A ground-state bootstrap for a spin-½ chain with XIZ, XXZ and XZ terms

Each site n ∈ ℤ has a spin ½, with Pauli matrices Xₙ, Yₙ, Zₙ, and

H = Σₙ [XₙZₙ₊₂ + 0.5 XₙXₙ₊₁Zₙ₊₂ − 0.25 XₙZₙ₊₁].

Without a trial state, bound ⟨XₙXₙ₊₁⟩ and the energy per site, e, in every translation-invariant ground state.

Bounds are rounded outwards (lower ones down, upper ones up). Widths and percentages come from the printed bounds.

A ground state is stationary and no local operator A can lower its energy, so ⟨[H, A]⟩ = 0 and ⟨A†[H, A]⟩ ≥ 0. Here

[H, Xₙ] = 2i(−0.25Xₙ₋₁Yₙ + Xₙ₋₂Yₙ + 0.5Xₙ₋₂Xₙ₋₁Yₙ),
[H, Yₙ] = 2i(0.25Xₙ₋₁Xₙ − 0.25ZₙZₙ₊₁ − Xₙ₋₂Xₙ + ZₙZₙ₊₂ − 0.5Xₙ₋₂Xₙ₋₁Xₙ + 0.5Xₙ₋₁ZₙZₙ₊₁ + 0.5ZₙXₙ₊₁Zₙ₊₂),
[H, Zₙ] = 2i(0.25YₙZₙ₊₁ − YₙZₙ₊₂ − 0.5Xₙ₋₁YₙZₙ₊₁ − 0.5YₙXₙ₊₁Zₙ₊₂).

A semidefinite program over locally translation-invariant density matrices on four spins gives only ⟨XₙXₙ₊₁⟩ ≥ −1. Each line adds one equation, or the real part of one inequality, rescaled and with its strings translated to the origin. It was picked for its gain and brevity, from up to 12 violated ones tried at that step. Its value at the previous optimum and the program's new bound follow.
- A = Y₁: ⟨X₁X₂ − Z₁Z₂ − 4X₁X₃ + 4Z₁Z₃ − 2X₁X₂X₃ + 2X₁Z₂Z₃ + 2Z₁X₂Z₃⟩ = 0 (was −5.00), and now ⟨XₙXₙ₊₁⟩ ≥ −0.709.
- A = X₁ + iY₁X₂ + iZ₁Y₂: ⟨8X₁X₂ + 3X₁Z₂ + 8Z₁Z₂ − 2X₁X₃ − 28X₁Z₃ + 8X₁X₄ − 8X₁X₂Z₃ + 4X₁X₂X₄⟩ ≥ 0 (was −17.94), and now ⟨XₙXₙ₊₁⟩ ≥ −0.668.
- A = 2X₂ + iX₁Y₂: ⟨8X₁ + 16X₁X₂ + 7X₁Z₂ − 28X₁Z₃ − 16X₁X₂Z₃⟩ ≥ 4 (was −0.66), and now ⟨XₙXₙ₊₁⟩ ≥ −0.658.
- A = Z₁Y₂X₃: ⟨Y₁Z₂Y₃ + Z₁Z₂Z₄ − 2X₁Z₂X₃X₄ + 2Z₁Z₂X₃Z₄⟩ = 0 (was 0.23), and now ⟨XₙXₙ₊₁⟩ ≥ −0.656.

Starting afresh from ⟨XₙXₙ₊₁⟩ ≤ 1:
- A = X₁ − iY₁X₂ + iZ₁Y₂: ⟨8X₁X₂ − 3X₁Z₂ + 8Z₁Z₂ − 2X₁X₃ + 28X₁Z₃ + 8X₁X₄ + 8X₁X₂Z₃ + 4X₁X₂X₄⟩ ≤ 0 (was 14.00), and now ⟨XₙXₙ₊₁⟩ ≤ 0.819.
- A = Y₁: ⟨X₁X₂ − Z₁Z₂ − 4X₁X₃ + 4Z₁Z₃ − 2X₁X₂X₃ + 2X₁Z₂Z₃ + 2Z₁X₂Z₃⟩ = 0 (was −2.09), and now ⟨XₙXₙ₊₁⟩ ≤ 0.806.
- A = Z₁ − Z₁X₂ + Z₁Z₂: ⟨2X₁ − 5X₁X₂ + 3X₁Z₂ + Z₁Z₂ − 4X₁X₃ − 16X₁Z₃ − 4Z₁Z₃ + 2X₁X₂X₃ − 2X₁X₂Z₃ − 6X₁Z₂Z₃ − 2Z₁X₂Z₃⟩ ≥ 0 (was −6.98), and now ⟨XₙXₙ₊₁⟩ ≤ 0.665.
- A = Z₁Y₂: ⟨4X₁Z₂X₃ + 4Y₁Y₂Z₃ + Z₁Z₂Z₃ − 4Z₁Z₂Z₄ − 2Z₁Z₂X₃Z₄⟩ = 0 (was 1.21), and now ⟨XₙXₙ₊₁⟩ ≤ 0.661.

Starting afresh from e ≤ 1.104:
- A = Y₁X₂ − 3iY₁Y₂: ⟨24X₁ − 19X₁Z₂ + 156X₁Z₃ + 40X₁X₂Z₃ + 18X₁Z₂Z₃ + 24X₁Z₃Z₄ + 12X₁X₂Z₃Z₄⟩ ≤ 0 (was 188.90), and now e ≤ 0.273.
- A = 3X₁Y₂ − Y₁X₂: ⟨26X₁Z₂ − 63X₁Z₃ + 12X₁Z₄ − 38X₁X₂Z₃ − 6Y₁Y₂Z₃ + 6X₁X₂Z₄⟩ ≥ 0 (was −28.58), and now e ≤ 0.164.
- A = X₁X₂ + 2iX₁Y₂ + 2iY₁X₂: ⟨12X₁ + 8X₁X₂ − 7X₁Z₂ − 48X₁Z₃ − 16X₁Z₄ − 26X₁X₂Z₃ + 6X₁Z₂Z₃ + 8Y₁Y₂Z₃ − 8X₁X₂Z₄ + 8X₁Z₃Z₄ + 4X₁X₂Z₃Z₄⟩ ≥ 0 (was −35.61), and now e ≤ 0.052.

The state may be averaged over complex conjugation and over the Pauli strings that commute with H, which settles many equations. With the remaining ones that fit the window (for single strings A within it), and the inequalities of all A on k adjacent spins, the bounds are as follows. Widths are those of e, relative to the estimate |e| ≈ 0.77263 from the trial state below.

spins | k | equations | ⟨XₙXₙ₊₁⟩ | e | width / |e| | time
3 | 1 | 1 | −0.708 to 0.840 | −1.111 to 0.001 | 144% | 0.04 s
4 | 2 | 6 | −0.594 to 0.615 | −1.104 to −0.093 | 131% | 0.09 s
5 | 3 | 28 | −0.469 to 0.378 | −0.8313 to −0.631 | 26% | 2 s
6 | 3 | 120 | −0.447 to 0.342 | −0.825 to −0.633 | 25% | 25 s

A matrix-product state of bond dimension 32 has ⟨XₙXₙ₊₁⟩ = −0.2284 and proves e ≤ −0.77263. On five spins:

conditions | ⟨XₙXₙ₊₁⟩
equations only | −0.607 to 0.927
equations, k = 1 | −0.569 to 0.797
equations, k = 2 | −0.532 to 0.527
equations, k = 3 | −0.469 to 0.378
e ≤ −0.77263 only | −0.497 to 0.402
equations, k = 3, e ≤ −0.77263 | −0.419 to 0.321

On five spins positivity alone gives e ≥ −0.8367, and commutators raise that to −0.8313, closing about 8% of its gap to −0.77263. Without a trial state, the best bounds are −0.447 ≤ ⟨XₙXₙ₊₁⟩ ≤ 0.342 and −0.825 ≤ e ≤ −0.633. They come from the first table's row for six spins. The programs' certificates are not printed.